Anderson's cluster bound for the transverse-field Ising model on the infinite pyrochlore lattice

Each site is bonded to its six nearest neighbours. With Pauli matrices, H = Σ J ZᵢZⱼ − Σ h Xᵢ. Enclose the ground-state energy per site, e₀, for
  J = −1; h = 4

Bounds are rounded outwards (lower ones down, upper ones up). Percentages come from the rounded numbers as printed.

The lattice contains two tetrahedra that share a corner, with bonds 1–2, 1–3, 1–4, 2–3, 2–4, 3–4, 4–5, 4–6, 4–7, 5–6, 5–7, 6–7. Let K be the same model on this cluster, with J = −1; h = 4 on site 4 and 2 elsewhere. Its couplings total ΣJ = −12, Σh = 16, which is what H has for 4 sites, counting half of each bond at a site. The lattice's symmetries reach every site and every bond, so all copies of K add up to a multiple of H. Hence e₀ is at least K's lowest level divided by that number of sites.

No off-diagonal element is positive, so by Perron–Frobenius some ground state is nonnegative and has every symmetry. Up to the site permutations (1 5 2 6 3 7) and (1 2), and flipping all spins, the amplitudes (with their weights) are ψ₁ on ↑↑↑↑↑↑↑ (2), ψ₂ on ↓↑↑↑↑↑↑ (12), ψ₃ on ↑↑↑↓↑↑↑ (2), ψ₄ on ↓↓↑↑↑↑↑ (12), ψ₅ on ↓↑↑↓↑↑↑ (12), ψ₆ on ↓↑↑↑↓↑↑ (18), ψ₇ on ↓↓↓↑↑↑↑ (4), ψ₈ on ↓↓↑↓↑↑↑ (12), ψ₉ on ↓↓↑↑↓↑↑ (36), ψ₁₀ on ↓↑↑↓↓↑↑ (18). The weight w counts the configurations that share an amplitude. K is symmetric for the squared norm Σ wψ², and ⟨K⟩ = Σ wψ(Kψ)/Σ wψ². On the amplitudes, K acts as
  (Kψ)₁ = −12ψ₁ − 12ψ₂ − 4ψ₃
  (Kψ)₂ = −2ψ₁ − 6ψ₂ − 4ψ₄ − 4ψ₅ − 6ψ₆
  (Kψ)₃ = −4ψ₁ − 12ψ₅
  (Kψ)₄ = −4ψ₂ − 4ψ₄ − 2ψ₇ − 4ψ₈ − 6ψ₉
  (Kψ)₅ = −4ψ₂ − 2ψ₃ + 2ψ₅ − 4ψ₈ − 6ψ₁₀
  (Kψ)₆ = −4ψ₂ − 8ψ₉ − 4ψ₁₀
  (Kψ)₇ = −6ψ₄ − 10ψ₇ − 6ψ₈
  (Kψ)₈ = −4ψ₄ − 4ψ₅ − 2ψ₇ − 6ψ₉
  (Kψ)₉ = −2ψ₄ − 4ψ₆ − 2ψ₈ − 2ψ₉ − 4ψ₁₀
  (Kψ)₁₀ = −4ψ₅ − 4ψ₆ − 8ψ₉ + 4ψ₁₀
For any positive ψ, the lowest level is a weighted average of the entry-by-entry ratios Kψ/ψ, as the overlap of ψ with that nonnegative ground state shows. So the least ratio is a lower bound (Barta). ψ = (70, 28, 24, 19, 13, 12, 24, 13, 9, 8) gives Kψ = (−1272, −508, −436, −342, −234, −216, −432, −230, −162, −140), so e₀ ≥ (−636/35)/4 = −159/35 ≥ −4.5429.

For an upper bound, give every site the unnormalized amplitudes (8, 3) on ↑, ↓, with ⟨Z⟩ = 55/73 and ⟨X⟩ = 48/73. With 3 bonds per site, e₀ ≤ −3·(55/73)·(55/73) − 4·(48/73) ≤ −4.3330.

Hence −4.5429 ≤ e₀ ≤ −4.3330, a gap of 4.8% of the trial energy's depth below the spectrum's mean (at 0).